XY ladder of six spins with a mode that reaches three spins

With Pauli matrices X, Y, Z, and no cut-off on the quanta, whose energy is the unit,
H = h + a†a + gV(a + a†), g = 0.6,
h = X₁X₂ + Y₁Y₂ + X₁X₄ + Y₁Y₄ + X₂X₃ + Y₂Y₃ + X₂X₅ + Y₂Y₅ + X₃X₆ + Y₃Y₆ + X₄X₅ + Y₄Y₅ + X₅X₆ + Y₅Y₆,
V = Z₁ + Z₅ + Z₆.
Enclose the lowest energy E.

Bounds are rounded outwards (lower ones down, upper ones up). Gaps come from the printed numbers.

h has the lowest level −9.069. With |A|² = A†A, dropping |a + gV|² leaves h − 0.36V² ≥ −9.979, where
V² = 3 + 2(Z₁Z₅ + Z₁Z₆ + Z₅Z₆).
The bound ignores the commutators
C = [h, V] = 2i(X₁Y₂ − Y₁X₂ + X₁Y₄ − Y₁X₄ − X₂Y₅ + Y₂X₅ − X₃Y₆ + Y₃X₆ − X₄Y₅ + Y₄X₅),
D = [V, C] = −4(X₁X₂ + Y₁Y₂ + X₁X₄ + Y₁Y₄ + X₂X₅ + Y₂Y₅ + X₃X₆ + Y₃Y₆ + X₄X₅ + Y₄Y₅),
C†C = 40 − 8(Z₁Z₂ + Z₁Z₄ + Z₂Z₅ + Z₃Z₆ + Z₄Z₅) + 16(X₁X₅ + Y₁Y₅ + X₂X₄ + Y₂Y₄) − 8(X₁Y₂X₃Y₆ − X₁Y₂Y₃X₆ − Y₁X₂X₃Y₆ + Y₁X₂Y₃X₆ + X₁X₂Y₄Y₅ + X₁Y₂X₄Y₅ + Y₁X₂Y₄X₅ + Y₁Y₂X₄X₅ + X₁X₃Y₄Y₆ − X₁Y₃Y₄X₆ − Y₁X₃X₄Y₆ + Y₁Y₃X₄X₆ − X₂X₃Y₅Y₆ + X₂Y₃Y₅X₆ + Y₂X₃X₅Y₆ − Y₂Y₃X₅X₆ − X₃X₄Y₅Y₆ + X₃Y₄X₅Y₆ + Y₃X₄Y₅X₆ − Y₃Y₄X₅X₆) + 16(X₁Y₂Y₄X₅ + Y₁X₂X₄Y₅).

Eigenstates have ⟨[H, Va]⟩ = ⟨(C − V)a − gV²⟩ = 0. Adding cg times this and its adjoint turns the square into |a + g(1 − c)V − gcC|², and leaves h − g²[(1 + c²)V² − c(1 − c)D + c²C†C]. Its lowest level, a lower bound on E for any c, is at least −9.572 at c = 0.05, −9.350 at 0.1, −9.335 at 0.15, −9.577 at 0.2 and −10.189 at 0.25 (near the best of eleven values tried, 30 ms in all). For c = 0.15 the operator is
h − 0.3681V² + 0.0459D − 0.0081C†C = −1.4283 + 0.8164(X₁X₂ + Y₁Y₂ + X₁X₄ + Y₁Y₄ + X₂X₅ + Y₂Y₅ + X₃X₆ + Y₃Y₆ + X₄X₅ + Y₄Y₅) + 0.0648(Z₁Z₂ + Z₁Z₄ + Z₂Z₅ + Z₃Z₆ + Z₄Z₅) − 0.1296(X₁X₅ + Y₁Y₅ + X₂X₄ + Y₂Y₄) − 0.7362(Z₁Z₅ + Z₁Z₆ + Z₅Z₆) + X₂X₃ + Y₂Y₃ + X₅X₆ + Y₅Y₆ + 0.0648(X₁Y₂X₃Y₆ − X₁Y₂Y₃X₆ − Y₁X₂X₃Y₆ + Y₁X₂Y₃X₆ + X₁X₂Y₄Y₅ + X₁Y₂X₄Y₅ + Y₁X₂Y₄X₅ + Y₁Y₂X₄X₅ + X₁X₃Y₄Y₆ − X₁Y₃Y₄X₆ − Y₁X₃X₄Y₆ + Y₁Y₃X₄X₆ − X₂X₃Y₅Y₆ + X₂Y₃Y₅X₆ + Y₂X₃X₅Y₆ − Y₂Y₃X₅X₆ − X₃X₄Y₅Y₆ + X₃Y₄X₅Y₆ + Y₃X₄Y₅X₆ − Y₃Y₄X₅X₆) − 0.1296(X₁Y₂Y₄X₅ + Y₁X₂X₄Y₅).

The adiabatic bound works with the coordinate q = (a + a†)/2 instead. The zero-point energy of an oscillator of frequency κ gives a†a ≥ (1 − κ²)q² − (1 − κ)/2, and what is left can be minimized at each q. The lowest level of h + 1.2qV is concave in q, so it lies above its chords, and its slope is at most 3.6 in size. At q = 0, ±0.4, …, ±2.4 it is at least −9.069, −9.152, −9.401, −9.896, −10.823, −11.848, −12.953. With κ = 0.55 the worst piece is −9.069 − 0.2075q + 0.6975q² − 0.225, at q ≈ 0.149, so E ≥ −9.310. A finer and wider grid gives −9.295 at κ = 0.55, and a coherent state at q = 0 gives E ≤ −9.068.

Ritz gives −9.179 with 1 quantum, −9.1969 with 2, −9.20171 with 4 and −9.2019066 with 8. From below, E ≥ x if every 64×64 pivot Fₙ = h + n − x − (n + 1)g²VFₙ₊₁⁻¹V is positive, where a completed square shows Fₙ ≥ n/2 for large n. With that and Ritz at 25 quanta, E is in [−9.2019068, −9.2019067] (0.2 s). Relative to the shift from h's level (≈ 0.133) the gaps are 584% (square), 100% (commutator) and 70% (adiabatic).

uncertified means | h | V² | D | C†C
lowest level at c = 0 | −8.91 | 2.97 | 27.66 | 67.67
at c = 0.15 | −9.05 | 2.38 | 26.95 | 79.20
Ritz state, with ⟨a†a⟩ ≈ 0.050 | −8.92 | 2.38 | 26.41 | 83.67

As g varies, with the lower bounds on the left:
g | square | commutator (c) | adiabatic (κ) | E | coherent state
0.15 | −9.118 | −9.083 (0.1) | −9.084 (0.97) | [−9.076, −9.075] | −9.068
0.3 | −9.271 | −9.128 (0.1) | −9.119 (0.9) | [−9.098, −9.097] | −9.068
0.45 | −9.545 | −9.211 (0.1) | −9.194 (0.75) | [−9.137, −9.136] | −9.068
0.6 | −9.979 | −9.335 (0.15) | −9.295 (0.55) | [−9.202, −9.201] | −9.068
0.9 | −11.676 | −11.030 (0.1) | −11.327 (0.05) | [−10.892, −10.891] | −10.836
1.2 | −16.261 | −15.879 (0.05) | −16.310 (0) | [−15.828, −15.827] | −15.808